Weighted clusters for the spin-1 Heisenberg model on the J₁–J₂ honeycomb lattice, J = (1, 0.5)

Spins 1 sit on the infinite J₁–J₂ honeycomb lattice. Its 2D cell has two sites (A1, A2), and A2(−1,0) is A2 shifted by (−1,0) cells. Each cell's nine bonds form two symmetry classes:
class 1, J₁ = 1: A1–A2, A1–A2(−1,0), A1–A2(0,−1) (first neighbours, making a connected net)
class 2, J₂ = 0.5: A1–A1(1,0), A1–A1(0,1), A1–A1(1,−1), A2–A2(1,0), A2–A2(0,1), A2–A2(1,−1) (second neighbours, making separate nets)
H = Σ J Sᵢ·Sⱼ counts each bond once, with ħ = 1. Bound the ground-state energy per site, e.

Bounds are rounded outwards (lower ones down, upper ones up), and a tiny safety margin can shift even round values. Unless stated otherwise, gaps and percentages come from the printed numbers.

Let c₁, c₂ be the means of ⟨S·S⟩ over each class. Then e = 1.5 c₁ + 1.5 c₂. Adding angular momenta shows 3c₁ + 3c₂ ≥ −4 on a tetrahedron (A1, A2, A1(1,0), A1(0,1)). Multiplying by 0.5 gives e ≥ −2.0000.

Any state bounds e from above. These repeat a unit along the given cell vectors, perhaps with commuting or disjoint gates on top, so that interval arithmetic can evaluate them on the infinite lattice.
optimized unit | repeated by | e ≤
four unentangled spins | (1,0) (1,−2) | −1 + 10⁻⁶
four spins with 18 commuting gates exp(−iθSᶻSᶻ), one a bond, in local axes | (1,0) (1,−2) | −1.2587
two 10-site clusters | (5,−5) (1,1) | −1.2508
two 10-site clusters joined by five 3-site gates | (3,2) (2,−2) | −1.3129

For Anderson's cluster bound, spread one cell's total couplings, 3 for c₁ and 3 for c₂, over the matching terms in a cluster, to make an operator W. Averaged over its symmetry copies, ⟨W⟩ = 2e in the ground state, so e ≥ λ/2 for its lowest eigenvalue λ. The weights can be tuned, and other terms added with weights that cancel over equivalent places, since neither changes that average. These are six of 42 clusters tried with tuned weights, each the best trade-off of bound and simplicity in its size range, except IV, picked as a weaker contrast:
I, A1 with three of its nine neighbours: A1, A2, A2(−1,0), A2(0,−1)
II, a triangle with two of its 14 neighbours: A1, A2, A1(1,0), A1(0,1), A1(1,−1)
III, a class-1 bond with four of its twelve neighbours: A1, A2, A1(1,0), A1(0,1), A2(−1,0), A2(0,−1)
IV, a class-2 triangle with three of its 15 neighbours: A1, A1(1,0), A1(1,−1), A2, A2(0,−1), A2(1,−1)
V, A1 with seven of its nine neighbours: A1, A2, A2(−1,0), A2(0,−1), A1(−1,0), A1(0,−1), A1(1,−1), A1(−1,1)
VI, A1 with its nine neighbours: A1, A2, A2(−1,0), A2(0,−1), A1(1,0), A1(−1,0), A1(0,1), A1(0,−1), A1(1,−1), A1(−1,1)

The table has certified lower bounds on e, with the number of free weights in brackets. The gap is from a row's best bound to the best trial state's energy, relative to that energy's magnitude, 1.3129.
cluster | sites | bonds by class | equal weights | tuned weights | added pair terms | added four-site terms | gap | seconds
I | 4 | 3+3 | −2.0001 | none free | none free | none free | 52% | <0.1
II | 5 | 3+5 | −2.3359 | −1.8942 (3) | −1.8883 (6) | −1.8781 (7) | 43% | 0.1
III | 6 | 5+6 | −1.9562 | −1.7648 (2) | −1.7306 (4) | −1.6620 (5) | 27% | 0.2
IV | 6 | 6+6 | −2.2501 | none free | none free | none free | 71% | <0.1
V | 8 | 7+10 | −1.9296 | −1.5969 (8) | −1.5770 (20) | −1.5372 (53) | 17% | 3
VI | 10 | 9+15 | −1.9014 | −1.5070 (4) | −1.4991 (8) | not run | 14% | 26
On VI, tuned weights close 67% of the gap from −1.9014 and added pair terms 1.3%. The 5 sites of II beat the 6 of IV by 0.372.

Number the sites of VI from 1 to 10. Each row's terms share its weight evenly.
for | terms | equal weight | mean in a ground state of that W | tuned weight
c₁ | 1–2, 1–3, 1–4 | 1 | −0.393 | 1.77
c₁ | 2–5, 2–7, 3–6, 3–10, 4–8, 4–9 | 2 | −1.116 | 1.23
c₂ | 1–5, 1–6, 1–7, 1–8, 1–9, 1–10 | 1.2 | −0.137 | 1.76
c₂ | 2–3, 2–4, 3–4 | 0.6 | −0.458 | 0.72
c₂ | 5–7, 6–10, 8–9 | 0.6 | 0.264 | 0.42
c₂ | 5–9, 6–8, 7–10 | 0.6 | −1.496 | 0.1
Equal weights let c₂ be −1.496 on 5–9 but 0.264 on the equivalent 5–7. Tuning gives these two terms the weights 0.033 and 0.14, and both means become −0.439 in a mixture of the tuned W's lowest states. For total Sᶻ = 0, 1, 2, 3, 4, W's lowest levels are −3.0144, −3.0144, −3.0144, −3.0133, −2.9336, and no other sector goes below the least of them. With these rounded weights, interval Cholesky factorization proves W ≥ −3.0144, so e ≥ −1.5072. The table's −1.5070 comes from a separate certificate, with the weights tuned to seven decimals.

That optimum still tells apart operators that the lattice makes equivalent. Added terms equalize the sets (a) and (b) in turn.
set | added terms | mean just before its turn | weight
(a) | (S·S)² on 1–5, 1–6, 1–7, 1–8, 1–9, 1–10 | 1.608 | −0.07
(a) | (S·S)² on 2–3, 2–4, 3–4 | 1.639 | 0.02
(a) | (S·S)² on 5–7, 6–10, 8–9 | 2.149 | 0.05
(a) | (S·S)² on 5–9, 6–8, 7–10 | 1.591 | 0
(b) | (S·S)² on 1–2, 1–3, 1–4 | 1.713 | −0.04
(b) | (S·S)² on 2–5, 2–7, 3–6, 3–10, 4–8, 4–9 | 1.798 | 0.04
The six earlier weights are now 1.81, 1.19, 1.74, 0.76, 0.45, 0.05. With this rounding, W ≥ −2.9993, so e ≥ −1.4997, a gain of 0.0075. With unrounded weights, the two steps bring 90% and 10% of the gain. The table's −1.4991 comes from a separate certificate, with the weights tuned to seven decimals.

The best lower bound is the table's entry for VI with added pair terms, whose certificate isn't printed. So −1.4991 ≤ e ≤ −1.3129, which is 0.3129 to 0.4991 below the unentangled state's −1.
uncertified mean | optimum of cluster VI | best trial state | difference × coefficient in e
c₁ | −0.5780 | −0.5906 | −0.0189
c₂ | −0.4213 | −0.2848 | 0.2048
The last column adds up to 0.1859, which differs from cluster VI's gap of 0.1862 owing to rounding.

Retuning cluster V, without added terms, at other values of J₂ gives these bounds, beside its uncertified means:
J₂ | e ≥ | c₁ | c₂
−0.1 | −2.1801 | −1.26 | 0.94
0.1 | −1.6412 | −1.26 | 0.83
0.3 | −1.3736 | −0.88 | −0.06
0.7 | −1.9208 | −0.46 | −0.59
0.9 | −2.2969 | −0.33 | −0.66
1.3 | −3.1395 | −0.21 | −0.72
Used as a trial state at another J₂, the original ground state has energy e + (3c₂)(J₂ − 0.5), which can't be below that row's bound. Since e ≤ −1.3129, J₂ = 1.3 gives c₂ ≥ (−3.1395 + 1.3129)/2.4 ≥ −0.762 and J₂ = 0.3 gives c₂ ≤ (−1.3736 + 1.3129)/(−0.6) ≤ 0.102.